SU(4) electrons at fillings 1/3, 9/10 and 11/10 of the lowest Landau level, in a square quantum well

Electrons with four degenerate flavours on the infinite plane are confined to the lowest Landau level, with ν particles per flux quantum. Lengths are in magnetic lengths ℓ, and energies in e²/ℓ. The heights z and z′ are averaged over the lowest subband of a well of width 3, with density ∝ sin²(πz/3). The pair potential is v(r) = ⟨1/√(r² + (z − z′)²)⟩, with transform v̂(k) = (2π/k)⟨exp(−k|z − z′|)⟩. We bound ε, the least interaction energy per particle less the uniform mean field, over all flavour states, in this projected model.

Bounds are rounded outwards: lower ones and their terms down, and upper ones (the trial states' energies) up. Gaps and percentages come from the printed numbers.

The guiding centres Rⱼ have a structure factor s = ⟨|Σⱼ exp(ik·Rⱼ)|²⟩/N ≥ 0, averaged over angles and without the mean density's peak. Write x = k² and [f] = ∫s f exp(−x/2) dx. A particle has on average aₘ = 2ν − 2(−1)ᵐ + [Lₘ] ≥ 0 partners of relative angular momentum m, with Laguerre's Lₘ(x). Swapping a pair's flavours gives −(−1)ᵐ, so the SU(4) generators' structure factor, also nonnegative, has moments [Lₘ]′ = 15/2 − (5/4)aₘ for even m and −15/2 + (3/4)aₘ for odd m. With U = v̂/(4π), ε = ε₀ + [U]/2, where ε₀ = −½∫U exp(−x/2) dx = −0.43035, rounded down. Since s ≥ 0, any W ≤ U has [W] ≤ [U], and any Y ≥ 0 has [Y] ≥ 0. A certificate is a W whose moment the constraints bound from below. Interval arithmetic proves each inequality for all x > 0.

ν = 1/3.
W = 0.195L₀ + 0.035L₁ = 0.23 − 0.035x ≤ U

x | 0.5 | 1 | 2 | 3 | 4 | 7 | 10 | 15
U | 0.4779 | 0.2943 | 0.1745 | 0.1262 | 0.0994 | 0.0614 | 0.0446 | 0.0307
W | 0.2125 | 0.1950 | 0.1600 | 0.1250 | 0.0900 | −0.0150 | −0.1200 | −0.2950

So [W] = 0.32 − 0.46ν + 0.195a₀ + 0.035a₁, and ε ≥ −0.43035 + 0.08333 = −0.34702.

ν = 9/10.
W = 0.0589L₀ + 0.0004L₃ = 0.0593 − 0.0012x + 0.0012x²/2 − 0.0004x³/6 ≤ U

x | 0.5 | 1 | 2 | 4 | 8.5 | 15
U | 0.4779 | 0.2943 | 0.1745 | 0.0994 | 0.0516 | 0.0307
W | 0.0588 | 0.0586 | 0.0588 | 0.0598 | 0.0515 | −0.0487

So [W] = 0.117 − 0.1186ν + 0.0589a₀ + 0.0004a₃, and ε ≥ −0.43035 + 0.00513 = −0.42522.

ν = 11/10. No short certificate was found that gains much.

Upper bounds come from Hartree–Fock states with full flavours and one partly filled. Uniform occupation f of a flavour gives its particles fε₀.

State | ν = 1/3 | ν = 9/10 | ν = 11/10
uniform occupation | −0.1434 | −0.3873 | −0.3951
stripes | −0.2837 (period 4.4) | −0.4022 (period 6.9) | −0.4073 (period 6.9)
triangular Wigner crystal | −0.3076 | −0.4058 (of holes) | −0.4102
triangular crystal of 2-particle bubbles | −0.2793 | −0.3942 (of holes) | −0.4007

Optimized lower bounds follow, first from the pair constraints up to a given m, and last with one group of them left out.

Constraints | ν = 1/3 | ν = 9/10 | ν = 11/10 | Time
s ≥ 0 alone | −0.4304 | −0.4304 | −0.4304 | –
m ≤ 1 | −0.3463 | −0.4280 | −0.4304 | 0.04 s
m ≤ 3 | −0.3384 | −0.4253 | −0.4304 | 0.05 s
m ≤ 5 | −0.3384 | −0.4252 | −0.4304 | 0.06 s
m ≤ 7 | −0.3384 | −0.4251 | −0.4304 | 0.07 s
m ≤ 11 | −0.3381 | −0.4251 | −0.4304 | 0.1 s
m ≤ 15 | −0.3381 | −0.4251 | −0.4304 | 0.2 s
m ≤ 19 | −0.3381 | −0.4251 | −0.4304 | 0.2 s
m ≤ 18 without aₘ ≥ 0 | −0.4304 | −0.4304 | −0.4304 | –
m ≤ 19 without the flavour channel | −0.3381 | −0.4251 | −0.4304 | –

With gaps relative to the best trial energy:
At ν = 1/3, −0.3381 ≤ ε ≤ −0.3076 (9.9%); at maximal polarization, the pair constraints of the one partly filled flavour give ε ≥ −0.3373.
At ν = 9/10, −0.4251 ≤ ε ≤ −0.4058 (4.8%); at maximal polarization, the pair constraints of the one partly filled flavour give ε ≥ −0.4064.
At ν = 11/10, −0.4304 ≤ ε ≤ −0.4102 (4.9%); at maximal polarization, the pair constraints of the one partly filled flavour give ε ≥ −0.4108.

The first amplitudes at the relaxations' optima are uncertified, and 0 means under 0.0005. They're left out for ν = 11/10.

m | 0 | 1 | 2 | 3 | 4 | 5 | 6 | 7
pseudopotential Vₘ | 0.667 | 0.412 | 0.320 | 0.270 | 0.238 | 0.215 | 0.197 | 0.184
ν = 1/3: aₘ with pair constraints | 0 | 0 | 0 | 0 | 0.49 | 5.36 | 0.12 | 0
in the best trial state | 0 | 0.28 | 0 | 1.40 | 0 | 2.08 | 0 | 1.52
ν = 9/10: aₘ with pair constraints | 0 | 2.33 | 3.67 | 0 | 0 | 2.36 | 6.67 | 0
in the best trial state | 0 | 3.56 | 0 | 3.56 | 0 | 3.56 | 0 | 3.56